The saturation field of a Heisenberg magnet on an open chain of six sites

Site i has spin sᵢ and spin vector Sᵢ (ħ = 1). When −BΣᵢ Sᵢᶻ is added, the fully polarized state is a ground state exactly when B ≥ B*. Enclose B* for
  (a) H = 2S₁·S₂ + S₂·S₃ + 2S₃·S₄ + S₄·S₅ + 2S₅·S₆, with all spins 1/2
  (b) H = S₁·S₂ + S₂·S₃ + S₃·S₄ + S₄·S₅ + S₅·S₆, with all spins 1/2
  (c) H = 3S₁·S₂ + S₂·S₃ + S₃·S₄ + S₄·S₅ + 3S₅·S₆, with all spins 1/2
  (d) H = 2S₁·S₂ + S₂·S₃ + 2S₃·S₄ + S₄·S₅ + 2S₅·S₆, with spin 2 on sites 1, 2, 5 and 6; 1 on sites 3 and 4

Bounds are rounded outwards (lower ones down, upper ones up). Percentages come from the rounded numbers as printed.

(a) Put nᵢ = sᵢ − Sᵢᶻ ≥ 0 and let J be the couplings. Counted from the polarized state, the energy is Σ Jnᵢnⱼ + Σ (B − Σⱼ Jsⱼ)nᵢ plus the transverse exchange. With |A|² = A†A, that exchange is the cross part of W/2, where
  W = |2S₁⁺ + S₂⁺|² + (1/2)|2S₂⁺ + S₃⁺|² + |S₅⁺ + 2S₆⁺|² + (1/2)|S₄⁺ + 2S₅⁺|² + (1/10)|5S₃⁺ + 4S₄⁺|² + (9/10)|S₄⁺|².
The rest of W is Σ κᵢSᵢ⁻Sᵢ⁺, and Sᵢ⁻Sᵢ⁺ = nᵢ(2sᵢ + 1 − nᵢ) ≤ 2sᵢnᵢ. Both W and Σ Jnᵢnⱼ are nonnegative and can be dropped. So no number of flips lowers the energy once B ≥ Σⱼ Jsⱼ + κᵢsᵢ at every site:
site | Σⱼ Jsⱼ | κᵢ | field
1 | 1 | 4 | 3
2 | 3/2 | 1 + 2 = 3 | 3
3 | 3/2 | 1/2 + 5/2 = 3 | 3
4 | 3/2 | 1/2 + 8/5 + 9/10 = 3 | 3
5 | 3/2 | 1 + 2 = 3 | 3
6 | 1 | 4 | 3
So B* ≤ 3.

One magnon, made by Σ uᵢSᵢ⁻, lowers the energy if B < Σ Jsᵢsⱼ(uᵢ − uⱼ)²/Σ sᵢuᵢ². With u = (1, −2, 3, −3, 2, −1),
  B* ≥ [3² + (1/2)·5² + (1/2)·6²]/[1² + 2² + 3²] = 79/28 ≥ 2.8214.

Hence 2.8214 ≤ B* ≤ 3, a gap of 6.3% of the lower bound. Numerically (uncertified) B* ≈ 2.8229, so the upper bound has over 99% of the slack.

(b) Now
  W = (1/3)|3S₁⁺ + S₂⁺|² + (1/3)|S₅⁺ + 3S₆⁺|² + (1/15)|5S₂⁺ + 3S₃⁺|² + (1/15)|3S₄⁺ + 5S₅⁺|² + (1/35)|7S₃⁺ + 5S₄⁺|² + (24/35)|S₄⁺|².
It is enough that B reach these fields:
site | Σⱼ Jsⱼ | κᵢ | field
1 | 1/2 | 3 | 2
2 | 1 | 1/3 + 5/3 = 2 | 2
3 | 1 | 3/5 + 7/5 = 2 | 2
4 | 1 | 3/5 + 5/7 + 24/35 = 2 | 2
5 | 1 | 1/3 + 5/3 = 2 | 2
6 | 1/2 | 3 | 2
So B* ≤ 2.

With u = (1, −2, 3, −3, 2, −1),
  B* ≥ [(1/2)·3² + (1/2)·5² + (1/4)·6²]/[1² + 2² + 3²] = 13/7 ≥ 1.8571.

Hence 1.8571 ≤ B* ≤ 2, a gap of 7.7% of the lower bound. Numerically B* ≈ 1.8660, so the upper bound has 94% of the slack.

(c) Now
  W = (1/4)|4S₁⁺ + 3S₂⁺|² + (1/12)|3S₂⁺ + 4S₃⁺|² + (1/4)|3S₅⁺ + 4S₆⁺|² + (1/12)|4S₄⁺ + 3S₅⁺|² + (1/33)|11S₃⁺ + 3S₄⁺|² + (112/33)|S₄⁺|².
It is enough that B reach these fields:
site | Σⱼ Jsⱼ | κᵢ | field
1 | 3/2 | 4 | 7/2
2 | 2 | 9/4 + 3/4 = 3 | 7/2
3 | 1 | 4/3 + 11/3 = 5 | 7/2
4 | 1 | 4/3 + 3/11 + 112/33 = 5 | 7/2
5 | 2 | 9/4 + 3/4 = 3 | 7/2
6 | 3/2 | 4 | 7/2
So B* ≤ 7/2.

With u = (−3, 4, −1, 1, −4, 3),
  B* ≥ [(3/2)·7² + (1/2)·5² + (1/4)·2²]/[3² + 4² + 1²] = 87/26 ≥ 3.3461.

Hence 3.3461 ≤ B* ≤ 3.5, a gap of 4.6% of the lower bound. Numerically B* ≈ 3.3508, so the upper bound has 97% of the slack.

(d) Now
  W = (1/10)|5S₁⁺ + 4S₂⁺|² + (1/10)|2S₂⁺ + 5S₃⁺|² + (1/10)|5S₃⁺ + 4S₄⁺|² + (1/10)|4S₅⁺ + 5S₆⁺|² + (1/10)|5S₄⁺ + 2S₅⁺|² + (9/10)|S₄⁺|².
It is enough that B reach these fields:
site | Σⱼ Jsⱼ | κᵢ | field
1 | 4 | 5/2 | 9
2 | 5 | 8/5 + 2/5 = 2 | 9
3 | 4 | 5/2 + 5/2 = 5 | 9
4 | 4 | 8/5 + 5/2 + 9/10 = 5 | 9
5 | 5 | 8/5 + 2/5 = 2 | 9
6 | 4 | 5/2 | 9
So B* ≤ 9.

With u = (−4, 5, −3, 3, −5, 4),
  B* ≥ [16·9² + 4·8² + 2·6²]/[4·4² + 4·5² + 2·3²] = 116/13 ≥ 8.9230.

Hence 8.9230 ≤ B* ≤ 9, a gap of 0.86% of the lower bound. Numerically B* ≈ 8.9290, so the upper bound has 92% of the slack.